One qubit and two modes with tilted and longitudinal coupling

With Pauli matrices X, Y, Z and untruncated oscillators a and b, in units of a's quantum,
H = a†a + 2b†b + (X + 0.5Z)(a + a†) + 0.6Z(b + b†).
Bound the ground energy E from below, by sums of squares and by constraints on the ground state's moments.

Bounds are rounded outwards (lower ones down, upper ones up). Gaps and percentages come from the printed numbers, unless stated otherwise.

H is real and commutes with Y(−1)^(a†a + b†b). A Ritz state with up to 12 quanta gives E ≤ −1.3349028, which is S ≈ 1.33 below the uncoupled level at 0. Dropping the squares A†A with A = X + 0.5Z + a and 2A†A with A = 0.3Z + b leaves −1.43, so E ≥ −1.4300, a gap of 0.072 S.

Any other squares A†A may be dropped too, if what remains acts on the qubit alone. Letting A combine a, a†, b, b† and qubit operators of the same symmetry gives no real gain. Further terms in A, the best pair first:
iYa and iYa†: −1.3430, 91% closed (in their place, the pair with iYb would reach about −1.3430).

Pruned and rounded, such a certificate is H = R + Σ Qᵢⱼvᵢ†vⱼ, with Q positive semidefinite and given by its lower triangle:
v = (X, Z, b, b†, iYa, iYa†),
Q = [0.263; −0.477, 1.052; 0.075, 0.456, 1.977; −0.075, 0.144, 0, 0.023; −0.506, 0.966, 0, 0.147, 0.988; 0.006, 0.034, 0.147, 0, 0, 0.012].
Expanding reproduces H's terms with oscillators, here up to adjoints:
Xa: 0.966 + 0.034 = 1
Za: 0.506 − 0.006 = 0.5
Zb: 0.456 + 0.144 = 0.6
a†a: 0.988 + 0.012 = 1
b†b: 1.977 + 0.023 = 2
Xb: 0.075 − 0.075 = 0
iYab: −0.147 + 0.147 = 0
What remains is R = −1.35, so E ≥ −1.35. This short version closes 84% of the first gap.

Allowing every A that is linear in the oscillators is the same as minimizing ⟨H⟩ over moments of degree 2 with all ⟨A†A⟩ ≥ 0, and gives −1.3430. An eigenstate also has ⟨[H, O]⟩ = 0, which that optimum violates. Of the most violated cases, these four gain most, with shares from unrounded bounds:
[H, Xa] = −1 + 0.5iY − Xa + i(Ya² + Ya†a) + 1.2i(Yab + Yb†a) has the mean 0.041. Imposed alone, it closes 7.9% of what is left.
[H, Za] = −0.5 − iY − Za − 2i(Ya² + Ya†a) has the mean 0.023. Imposed alone, it closes 1.3% of what is left.
[H, Zb] = −0.6 − 2Zb − 2i(Yab + Ya†b) has the mean 0.014. Imposed alone, it closes under 1% of what is left.
[H, Xb] = 0.6iY − 2Xb + i(Yab + Ya†b) + 1.2i(Yb² + Yb†b) has the mean 0.0066. Imposed alone, it closes under 1% of what is left.
A ground state has ⟨O†[H, O]⟩ ≥ 0 as well, since O cannot lower its energy. The cases that limit the fourth moments are
O = a²: ⟨2Xa†²a + Za†²a + 2a†²a²⟩ ≤ 0.
O = ab: ⟨0.6Za†b†a + Xa†b†b + 0.5Za†b†b + 3a†b†ab⟩ ≤ 0.
O = b²: ⟨1.2Zb†²b + 4b†²b²⟩ ≤ 0.

In the table O runs over the products whose commutator fits the degree, and ⟨Oᵢ†[H, Oⱼ]⟩ is a positive matrix.
constraints | moments | lower bound | gap/S | time
degree 2: squares | 14 | −1.3430 | 0.0061 | 8 ms
and [H, O] | 14 | −1.3405 | 0.0042 | 9 ms
and O†[H, O] | 14 | −1.3405 | 0.0042 | 10 ms
degree 4: squares alone | 69 | −1.3430 | 0.0061 | 30 ms
and O†[H, O] for O = a², ab, b² | 69 | −1.33566 | 5.7e-4 | 20 ms
and [H, O] | 69 | −1.33520 | 2.2e-4 | 30 ms
and O†[H, O] | 69 | −1.3349094 | 5.0e-6 | 30 ms
Squares of degree 4 alone gain nothing, as their quartic terms cannot cancel. The solver's residuals are bounded with the ground state's ‖aᵏψ‖ ≤ 1.5ᵏ and ‖bᵏψ‖ ≤ 0.3ᵏ, which follow from taking those powers for O. Maximizing ⟨H⟩ under the last row's constraints gives E ≤ −1.334862 with no trial state.

With ⟨H⟩ held below the Ritz bound, the sixth row encloses these moments of the equal mixture of ground states:
moment | first row's optimum (uncertified) | proved
⟨Xa⟩ | −0.953 | [−0.952, −0.949]
⟨Za⟩ | −0.523 | [−0.527, −0.524]
⟨Zb⟩ | −0.160 | [−0.147, −0.145]
⟨a²⟩ | 1.214 | [1.211, 1.216]
⟨a†a⟩ | 1.203 | [1.203, 1.211]
⟨b†b⟩ | 0.037 | [0.0296, 0.0304]